Counting the bound states of a well between two plateaus

(a) A particle on the line has H = −d²/dx² + V with V = −(1/2) tanh³x + 12 tanh²x − 4 tanh x (ħ²/2m = 1). How many levels E₀ < E₁ < … lie below the continuum? Also enclose the highest of them.
(b) As in (a), with V = −2 tanh³x + 12 tanh²x − 4 tanh x.
(c) As in (a), with V = −4 tanh³x + 12 tanh²x − 4 tanh x.

Bounds are rounded outwards (lower ones down, upper ones up). Gaps and percentages come from the rounded numbers as printed.

(a) Put t = tanh x ∈ (−1, 1), so that t′ = 1 − t² and V = −t³/2 + 12t² − 4t, which tends to 33/2 on the left and 15/2 on the right. The continuum starts at 15/2, which is also the min–max value of any level that doesn't exist.

The Rosen–Morse potential V₀ = 12t² − 3t has levels eₙ = 12 − (3 − n)² − (9/4)/(3 − n)² while 3 − n > √6/2, and a continuum from 9. Since
  V − V₀ + 3/2 = −t³/2 − t + 3/2 = (1 − t)[(1/2)(t + 1/2)² + 11/8] ≥ 0
min–max gives E₂ ≥ 9 − 3/2 = 15/2. So there are at most two levels.

Take φ = e^x·sech²x and the orthogonal χ = (t − 1/2)φ. Matrix elements are taken as (g, Hh) = ∫(g′h′ + Vgh). Averaging over the normalized φ², (n + 4)⟨tⁿ⁺¹⟩ = n⟨tⁿ⁻¹⟩ + 2⟨tⁿ⟩, so ⟨t⟩ = 1/2, ⟨t²⟩ = 2/5, ⟨t³⟩ = 3/10, ⟨t⁴⟩ = 9/35 and ⟨t⁵⟩ = 3/14. Then
  (φ, Hφ) = ⟨−t³/2 + 16t² − 8t + 1⟩ = −3/20 + 32/5 − 4 + 1 = 13/4
  (φ, Hχ) = ⟨−t⁴/2 + 73t³/4 − 17t² + 3t + 1/2⟩ = −9/70 + 219/40 − 34/5 + 3/2 + 1/2 = 153/280
  (χ, Hχ) = ⟨−t⁵/2 + 43t⁴/2 − 225t³/8 + 8t² + t + 1/4⟩ = −3/28 + 387/70 − 135/16 + 16/5 + 1/2 + 1/4 = 523/560
  ‖χ‖² = ⟨t² − t + 1/4⟩ = 2/5 − 1/2 + 1/4 = 3/20
The Ritz values solve (E − 13/4)(E − 523/84) = 7803/3920, so E₀ ≤ 199/42 − √((125/84)² + 7803/3920) < 2.688 and E₁ ≤ 199/42 + √((125/84)² + 7803/3920) < 6.789. That is below 15/2, so the count is exactly two.

The Rosen–Morse potential V₀ = 4661t²/400 − 413t/100 has levels eₙ = 4661/400 − (59/20 − n)² − (170569/40000)/(59/20 − n)² while 59/20 − n > √826/20, and a continuum from 3009/400. Since
  V − V₀ + 9/400 = −t³/2 + 139t²/400 + 13t/100 + 9/400 = (1 − t)[(1/2)(t + 61/400)² + 3479/320000] ≥ 0
min–max gives E₁ ≥ 255854/38025 − 9/400 = 163199/24336.

So 6.706 ≤ E₁ ≤ 6.789, a gap of 11% of its binding energy (0.729). Numerically (uncertified) E₁ ≈ 6.7709. On the same scale the lower bound misses it by 8.9%, and the upper by 2.5%.

(b) Put t = tanh x ∈ (−1, 1), so that t′ = 1 − t² and V = −2t³ + 12t² − 4t, which tends to 18 on the left and 6 on the right. The continuum starts at 6, which is also the min–max value of any level that doesn't exist.

The Rosen–Morse potential V₀ = 35t²/4 − 5t/2 has levels eₙ = 35/4 − (5/2 − n)² − (25/16)/(5/2 − n)² while 5/2 − n > √5/2, and a continuum from 25/4. Since
  V − V₀ + 1/4 = −2t³ + 13t²/4 − 3t/2 + 1/4 = (1 − t)[2(t − 5/16)² + 7/128] ≥ 0
min–max gives E₂ ≥ 25/4 − 1/4 = 6. So there are at most two levels.

Take φ = e^(4x/3) (sech x)^(5/3) and the orthogonal χ = (t − 4/5)φ. Averaging over the normalized φ², (n + 10/3)⟨tⁿ⁺¹⟩ = n⟨tⁿ⁻¹⟩ + (8/3)⟨tⁿ⟩, so ⟨t⟩ = 4/5, ⟨t²⟩ = 47/65, ⟨t³⟩ = 43/65, ⟨t⁴⟩ = 59/95 and ⟨t⁵⟩ = 1594/2717. Then
  (φ, Hφ) = ⟨−2t³ + 133t²/9 − 76t/9 + 16/9⟩ = −86/65 + 6251/585 − 304/45 + 16/9 = 57/13
  (φ, Hχ) = ⟨−2t⁴ + 812t³/45 − 108t²/5 + 103t/15 − 4/45⟩ = −118/95 + 34916/2925 − 5076/325 + 412/75 − 4/45 = 594/1235
  (χ, Hχ) = ⟨−2t⁵ + 1004t⁴/45 − 8708t³/225 + 1616t²/75 − 656t/225 + 1/225⟩ = −3188/2717 + 59236/4275 − 374444/14625 + 75952/4875 − 2624/1125 + 1/225 = 4509/13585
  ‖χ‖² = ⟨t² − 8t/5 + 16/25⟩ = 47/65 − 32/25 + 16/25 = 27/325
The Ritz values solve (E − 57/13)(E − 835/209) = 13068/4693, so E₀ ≤ 11384/2717 − √((529/2717)² + 13068/4693) < 2.510 and E₁ ≤ 11384/2717 + √((529/2717)² + 13068/4693) < 5.870. That is below 6, so the count is exactly two.

The Rosen–Morse potential V₀ = 999t²/100 − 99t/25 has levels eₙ = 999/100 − (27/10 − n)² − (9801/2500)/(27/10 − n)² while 27/10 − n > 3√22/10, and a continuum from 603/100. Since
  V − V₀ + 1/25 = −2t³ + 201t²/100 − t/25 + 1/25 = (1/100)(t − 2)² + 2t²(1 − t) ≥ 0
min–max gives E₁ ≥ 82993/14450 − 1/25 = 16483/2890.

So 5.703 ≤ E₁ ≤ 5.870, a gap of 124% of its binding energy (0.135). Numerically (uncertified) E₁ ≈ 5.8649. On the same scale the lower bound misses it by 120%, and the upper by 3.8%.

(c) Put t = tanh x ∈ (−1, 1), so that t′ = 1 − t² and V = −4t³ + 12t² − 4t, which tends to 20 on the left and 4 on the right. The continuum starts at 4, which is also the min–max value of any level that doesn't exist.

The Rosen–Morse potential V₀ = 35t²/4 − 9t/2 has levels eₙ = 35/4 − (5/2 − n)² − (81/16)/(5/2 − n)² while 5/2 − n > 3/2, and a continuum from 17/4. Since
  V − V₀ + 1/4 = −4t³ + 13t²/4 + t/2 + 1/4 = (1 − t)[4(t + 3/32)² + 55/256] ≥ 0
min–max gives E₁ ≥ 17/4 − 1/4 = 4. So there is at most one level.

Take ψ = φ = e^x·(sech x)^(5/2), so that ψ′/φ = 1 − 5t/2. Averaging over the normalized φ², (n + 5)⟨tⁿ⁺¹⟩ = n⟨tⁿ⁻¹⟩ + 2⟨tⁿ⟩, so ⟨t⟩ = 2/5, ⟨t²⟩ = 3/10 and ⟨t³⟩ = 1/5. Then
  kinetic = ⟨25t²/4 − 5t + 1⟩ = 15/8 − 2 + 1 = 7/8
  potential = ⟨−4t³ + 12t² − 4t⟩ = −4/5 + 18/5 − 8/5 = 6/5
and E₀ ≤ 7/8 + 6/5 = 83/40 = 2.075. That is below 4, so the count is exactly one.

For real W(x), integrating ‖ψ′ + Wψ‖² by parts gives H = A†A + U, with A = d/dx + W and U = V + W′ − W². As A†A ≥ 0, E₀ ≥ inf U, and a number lies under U if the difference can be written with no negative term. With W = bt + a, U = −4t³ + (−b² − b + 12)t² − (2ab + 4)t + b − a², and inf U is largest near a = −0.732 and b = 2.25. For W = 9t/4 − 3/4,
  W′ = 9/4 − 9t²/4 and W² = 81t²/16 − 27t/8 + 9/16
  U = −4t³ + 75t²/16 − 5t/8 + 27/16
  U − 13/8 = −4t³ + 75t²/16 − 5t/8 + 1/16 = (t − 1/16)²(33/8 − 4t) + (1/16)(t − 3/4)² + 23/2048 ≥ 0
so E₀ ≥ 13/8 = 1.625.

So 1.625 ≤ E₀ ≤ 2.075, a gap of 23% of its binding energy (1.94). Numerically (uncertified) E₀ ≈ 2.0594. On the same scale the lower bound misses it by 22%, and the upper by 0.80%.